Blume–Emery–Griffiths model on the rock-salt lattice, with J₁, J₂, K₁ and D

The infinite rock-salt lattice consists of the integer points (x, y, z), of type A where x + y + z is even and B where it is odd, with metric R² = x² + y² + z². Each site has a spin S = 0 or ±1, and H = Σ J SᵢSⱼ + Σ K Sᵢ²Sⱼ² + Σ D Sᵢ², counting each pair once, with couplings labelled by symmetry class.

class | R² | example | pairs per site
1 | 1 | (0,0,0) to (1,0,0), A–B | 3
2 | 2 | (0,0,0) to (1,1,0), A–A | 3

Bound the ground-state energy per site, E₀, for (J₁, J₂, K₁, D) = (3, 1, 1, 1), (−4, 2, 2, −1) and (5, 1, 4, −2).

With spatial averages Q = ⟨S²⟩, C = ⟨SᵢSⱼ⟩ and X = ⟨Sᵢ²Sⱼ²⟩, the energy per site is E = 3J₁C₁ + 3J₂C₂ + 3K₁X₁ + (1/2)DQ_A + (1/2)DQ_B. An inequality that holds in every state of a small cluster can be averaged over all the cluster's symmetry images. That makes it a linear constraint on these moments in any configuration, periodic or not. Below, a, b, c, … are the values on a cluster's sites, in order, and brackets give the classes of their pairs. Each step adds a constraint that the last optimum violates, and minimizes E again. The steps were picked from a wider search, with the final certificate known.

For (3, 1, 1, 1), E = (1/2)Q_A + (1/2)Q_B + 9C₁ + 3C₂ + 3X₁. Term by term, E ≥ −12 at the moments (Q_A, Q_B, C₁, C₂, X₁) = (0, 0, −1, −1, 0).
On the pair a (0,0,0), b (1,0,0) [types AB; in class 1], ab + a²b² ≥ 0 in all 3² states, so L₁ = C₁ + X₁ ≥ 0. It was −1 at the last optimum; now linear programming gives E ≥ −9 at (0, 0, −1, −1, 1).
On the sites of L₁, b² − a²b² ≥ 0 in all 3² states, so L₂ = Q_B − X₁ ≥ 0. It was −1; now E ≥ −17/2 at (0, 1, −1, −1, 1).
On the sites of L₁, a² − a²b² ≥ 0 in all 3² states, so L₃ = Q_A − X₁ ≥ 0. It was −1; now E ≥ −8 at (1, 1, −1, −1, 1).
On the right triangle a (0,0,0), b (1,0,0), c (1,1,0) [types ABA; ab, bc in class 1; ac in 2], a² + 2b² + c² + 2ab + 2ac + 2bc − a²b² − b²c² ≥ 0 in all 3³ states, so L₄ = Q_A + Q_B + 2C₁ + C₂ − X₁ ≥ 0. It was −2; now E ≥ −4 at (1, 1, −1/3, −1, 1/3).
On the sites of L₁, −a² − b² + a²b² ≥ −1 in all 3² states, so L₅ = 1 − Q_A − Q_B + X₁ ≥ 0. It was −2/3; now E ≥ −5/2 at (0, 1, 0, −1, 0).
On (0,0,0), (1,1,0), (1,0,1) [types AAA; all pairs in class 2], ab + ac + bc ≥ −1 in all 3³ states, so L₆ = 1 + 3C₂ ≥ 0. It was −2; now E ≥ −7/3 at (1/3, 1, −1/3, −1/3, 1/3).
On the tetrahedron a (0,0,0), b (1,0,0), c (1,1,0), d (1,0,1) [types ABAA; ab, bc, bd in 1; ac, ad, cd in 2], 3ab + 2ac + 2ad + 3bc + 3bd + 2cd + a²b² + b²c² + b²d² ≥ −2 in all 3⁴ states, so L₇ = 2 + 9C₁ + 6C₂ + 3X₁ ≥ 0. It was −2; now E ≥ −13/6 at (2/3, 1, −2/3, 1/3, 2/3).
On a (0,0,0), b (1,0,0), c (0,1,0), d (1,1,0), e (1,0,1), f (0,1,1) [types ABBAAA], add these lines, whose means follow the arrows:
  2(e² + f²) − 4(a² + d²) → −4Q_A
  11(ab + ac + bd + cd) + 10(be + cf) → 64C₁
  12ad + 4(ae + af + de + df + ef) → 32C₂
  5(a²b² + a²c² + b²d² + c²d²) → 20X₁
Over 3⁶ states the least sum is −20, so L₈ = 5 − Q_A + 16C₁ + 8C₂ + 5X₁ ≥ 0. It was −1/3; now E ≥ −17/8 at (3/4, 1, −3/4, 1/2, 3/4).
The certificate is E + 17/8 = 3L₁ + 2L₄ + (11/8)L₅ + (1/8)L₈ + (1/8)(1 − Q_B), in which no term is negative. From above, a search of periodic cells suggests S = 0 at (0,0,0); S = −1 at (1,1,0), (1,0,1), (0,1,1); otherwise S = +1, with periods (2,0,0), (0,2,0), (0,0,2) (8-site cell). Per cell SᵢSⱼ sums to −18 over 24 and 12 over 24 pairs, which matches the optimum, so E₀ = −17/8.
Relative to the ordering energy (a uniformly random configuration’s energy minus this one’s), 2 + 17/8 = 33/8, the gap went 239%, 167%, 155%, 142%, 45%, 9.1%, 5.1%, 1.0%, 0, and dropping one constraint reopens it to 45% (L₁), 6.1% (L₄), 2.6% (L₅) or 1.0% (L₈). The simpler choice of S = +1 on type A and S = −1 on type B has moments (1, 1, −1, 1, 1), so the certificate's nonzero term is L₈ = 1, and it lies (1/8)·1 = 1/8 above the lower bound.

For (−4, 2, 2, −1), E = −(1/2)Q_A − (1/2)Q_B − 12C₁ + 6C₂ + 6X₁. With L₁ to L₈, E ≥ −29/2 at (1, 0, 1, −1/3, 0).
On the sites of L₁, −ab + a²b² ≥ 0 in all 3² states, so L₉ = −C₁ + X₁ ≥ 0. It was −1; now E ≥ −9 at (1, 1, 1, −1/3, 1).
On the sites of L₄, a² + 2b² + c² − 2ab + 2ac − 2bc − a²b² − b²c² ≥ 0 in all 3³ states, so L₁₀ = Q_A + Q_B − 2C₁ + C₂ − X₁ ≥ 0. It was −4/3; now E ≥ −14/3 at (1, 1/3, 1/3, −1/3, 1/3).
On the sites of L₇, −3ab + 2ac + 2ad − 3bc − 3bd + 2cd + a²b² + b²c² + b²d² ≥ −2 in all 3⁴ states, so L₁₁ = 2 − 9C₁ + 6C₂ + 3X₁ ≥ 0. It was −2; now E ≥ −17/6 at (1, 2/3, 2/3, 1/3, 2/3).
On the sites of L₇, 2b² − 2ab + ac + ad − 2bc − 2bd + cd ≥ −1 in all 3⁴ states, so L₁₂ = 1 + 2Q_B − 6C₁ + 3C₂ ≥ 0. It was −2/3, but (2/3, 1, 2/3, 1/3, 2/3) still reaches −17/6.
On the sites of L₈, add:
  2(e² + f²) − 4(a² + d²) → −4Q_A
  −10(be + cf) − 11(ab + ac + bd + cd) → −64C₁
  12ad + 4(ae + af + de + df + ef) → 32C₂
  5(a²b² + a²c² + b²d² + c²d²) → 20X₁
Over 3⁶ states the least sum is −20, so L₁₃ = 5 − Q_A − 16C₁ + 8C₂ + 5X₁ ≥ 0. It was −1/3; now E ≥ −67/24 at (7/12, 1, 7/12, 1/4, 7/12).
On a (0,0,0), b (1,0,0), c (0,1,0), d (1,1,0), e (0,0,1), f (1,0,1), g (0,1,1) [types ABBABAA], add:
  4(d² + f² + g²) → 12Q_A
  4(b² + c² + e²) → 12Q_B
  −5(ab + ac + ae) − 8(bd + bf + cd + cg + ef + eg) → −63C₁
  6(ad + af + ag + df + dg + fg) → 36C₂
  a²b² + a²c² + a²e² → 3X₁
Over 3⁷ states the least sum is −6, so L₁₄ = 2 + 4Q_A + 4Q_B − 21C₁ + 12C₂ + X₁ ≥ 0. It was −1/3; now E ≥ −11/4 at (3/4, 3/4, 1/2, 1/6, 1/2).
The certificate is E + 11/4 = L₅ + (21/8)L₉ + (3/4)L₁₁ + (1/8)L₁₄. Take S = 0 at (0,0,0); otherwise S = +1, with periods (1,0,1), (1,0,−1), (0,2,0) (4-site cell). Per cell SᵢSⱼ sums to 6 over 12 and 2 over 12 pairs, and the moments are (1/2, 1, 1/2, 1/6, 1/2), so E₀ = −11/4.
Relative to the ordering energy, 2 + 11/4 = 19/4, the gap went 247%, 132%, 40%, 1.8%, 1.8%, 0.88%, 0, and dropping one constraint reopens it to 5.3% (L₅), 32% (L₉), 12% (L₁₁) or 0.88% (L₁₄). The simpler choice of S = −1 everywhere has moments (1, 1, 1, 1, 1), so the certificate's nonzero terms are L₁₁ = 2 and L₁₄ = 2, and it lies (3/4)·2 + (1/8)·2 = 7/4 above the lower bound.

For (5, 1, 4, −2), E = −Q_A − Q_B + 15C₁ + 3C₂ + 12X₁. With L₁ to L₁₄, E ≥ −31/12 at (7/12, 1, −7/12, 1/4, 7/12).
On the sites of L₁₄, add:
  4(d² + f² + g²) → 12Q_A
  4(b² + c² + e²) → 12Q_B
  8(bd + bf + cd + cg + ef + eg) + 5(ab + ac + ae) → 63C₁
  6(ad + af + ag + df + dg + fg) → 36C₂
  a²b² + a²c² + a²e² → 3X₁
Over 3⁷ states the least sum is −6, so L₁₅ = 2 + 4Q_A + 4Q_B + 21C₁ + 12C₂ + X₁ ≥ 0. It was −1/3; now E ≥ −5/2 at (5/6, 2/3, −1/2, 1/6, 1/2).
The certificate is E + 5/2 = (39/4)L₁ + 2L₅ + (1/4)L₁₅. Take S = +1 at (0,0,0); S = 0 at (0,1,1); otherwise S = −1, with periods (1,0,1), (1,0,−1), (0,2,0) (4-site cell). Per cell SᵢSⱼ sums to −6 over 12 and 2 over 12 pairs, and the moments are (1/2, 1, −1/2, 1/6, 1/2), so E₀ = −5/2.
Relative to the ordering energy, 4 + 5/2 = 13/2, the gap went 1.3%, 0, and dropping one constraint reopens it to 118% (L₁), 7.7% (L₅) or 1.3% (L₁₅). The simpler choice of S = +1 on type A and S = −1 on type B has moments (1, 1, −1, 1, 1), so the certificate's nonzero term is L₁₅ = 2, and it lies (1/4)·2 = 1/2 above the lower bound.

The searches whose results were kept took 0.4 s.